Zero-point energy of ²⁰⁹Bi¹⁴N from local energies

The ¹Σ⁺ state of ²⁰⁹Bi¹⁴N, not rotating, is modelled in cm⁻¹ on the whole line by

H = −4.162 d²/dx² + V, V = 33710y² + 900y³ + 700y⁴, y = 1 − e⁻ˣ < 1.

Here x = 1.8(r − 1.963) for a bond length r in Å, and the reduced mass 13.124 u gives the kinetic coefficient K = 4.162. V was fitted to CCSD(T)/def2-TZVPP energies from 1.71 to 2.20 Å (rms error 20 cm⁻¹ about its unrounded minimum) and made to keep a single well outside that range; the rounded numbers define H.

Enclose the lowest eigenvalue E₀, and test the spectroscopic formulas for ²⁰⁹Bi¹⁴N against it. All claims are about this model, not about experiment.

Bounds, including any figure marked "at least", are rounded outwards (lower ones down, upper ones up). Slacks and percentages come from the printed numbers.

Expanding, V = 33710(x² − 0.9733x³ + 0.5641x⁴ + …). Perturbation theory then gives levels Y₀₀ + ωₑ(v + ½) − ωₑxₑ(v + ½)², with ωₑ = 2√(4.162·33710) = 749.135555, ωₑxₑ = 3.871247 and Dunham's constant Y₀₀ = 0.017871.

A Morse curve D(y − η)² has levels (2v + 1)√(KD)(1 − η) − K(v + ½)². With D = 33433 and η = −0.00012, V minus that curve is about −0.0004814 − 8.024y + 277y² + 900y³ + 700y⁴, which is at least −0.06 (lowest at y = 0.014). So

E₀ ≥ √(4.162·33433)·1.00012 − 4.162/4 − 0.06 ≥ 371.96.

For A = d/dx + W(y), H = K A†A + U with U = V − KW² + K(1 − y)dW/dy, so E₀ ≥ min U. A linear W repeats the Morse comparison. A term wy² in W would cancel the 900y³ at w ≈ 1.20, and keeps U bounded below for |w| < √(700/4.162) = 13.0. Take

W = −0.48666 + 90y + 1.2y²,
U ≈ 373.5943 − 0.004994y − 7.328y² + 1.008y³ + 694y⁴.

U has minima 373.5749 at y = −0.073 and 373.5750 at y = 0.072, so E₀ ≥ 373.574. That removes 97% of the Morse bound's slack. It is still 0.044 under the best upper bound below, 373.6176154. In an uncertified grid solution the discarded K⟨A†A⟩ accounts for 1.4×10⁻⁵ cm⁻¹, and the rest is the mean of U above the bound.

From above, take φ = exp(−89.52x − 90e⁻ˣ). Integrating by parts, 180⟨yⁿ⁺¹⟩ = (0.96 − n)⟨yⁿ⟩ + n⟨yⁿ⁻¹⟩, so ⟨y⟩ = 0.005333, ⟨y²⟩ = 0.00555437037, ⟨y³⟩ = 2.7167×10⁻⁵ and ⟨y⁴⟩ = 9.2265×10⁻⁵. The kinetic energy is 4.162·89.52/2, and

E₀ ≤ ⟨H⟩ ≈ 186.291120 + 187.237825 + 0.024451 + 0.064585, at most 373.61799.

The local energy Hφ/φ ≈ 373.621 − 14.98y − 2.2y² + 900y³ + 700y⁴ has variance σ² = 0.78965. Also V ≥ 33400y², which puts E₁ above 1109. Temple's inequality, E₀ ≥ ⟨H⟩ − σ²/(E₁ − ⟨H⟩), then lowers ⟨H⟩ by 0.78965/(1109 − 373.61799) ≈ 0.001074, to E₀ ≥ 373.61690.

Now multiply φ by a polynomial F(y). Any positive ψ gives Barta's bound E₀ ≥ min Hψ/ψ, which is the factorization with W = −ψ′/ψ; a linear program chooses F for it. Temple's bound uses the F of lowest energy (Ritz's). Each slack is the distance below 373.6176154, relative to the anharmonic shift |E₀ − ωₑ/2| = 0.950.

degree ≤ | Barta | slack | Temple | slack | Ritz (upper) | time
0 | 184.25 | 19900% | 373.61690 | 0.075% | 373.61799 | 300 ms
2 | 372.50 | 118% | 373.61689 | 0.076% | 373.61798 | 400 ms
4 | 373.520 | 10% | 373.6176137 | 0.00018% | 373.6176158 | 500 ms
6 | 373.6149 | 0.29% | 373.6176153 | 1.1×10⁻⁵% | 373.6176154 | 700 ms
8 | 373.617529 | 0.0091% | 373.6176153 | 1.1×10⁻⁵% | 373.6176154 | 1.3 s

Barta's certificate for degree ≤ 6 is F = 1 + 0.0067785y + 0.00086y² − 0.39683y³ − 0.534y⁴ − 0.37y⁵ + 0.294y⁶. Its local energy dips to 373.61508 at y = −0.149, 373.61491 at y = −0.014 and 373.61491 at y = 0.109, while φ has an rms width of 0.074 in y. Sturm's theorem shows that neither F nor (H − 373.6149)(Fφ)/φ has a root with y ≤ 1.

Barta's bound passes Temple's for φ alone at degree 8. For ²⁰⁹Bi¹⁴N the best enclosure is 373.6176153 ≤ E₀ ≤ 373.6176154 cm⁻¹. Hence ωₑ/2 = 374.568 is too high by at least 0.95, ωₑ/2 − ωₑxₑ/4 = 373.6000 is too low by at least 0.017 and ωₑ/2 − ωₑxₑ/4 + Y₀₀ = 373.617837 is too high by at least 0.00022.

Gaps and ratios use the printed bounds unless stated. Intermediate decimals and uncertified values are each rounded from full precision. The final lower bound is the table's at degree 6, and the worked certificates are lower rungs.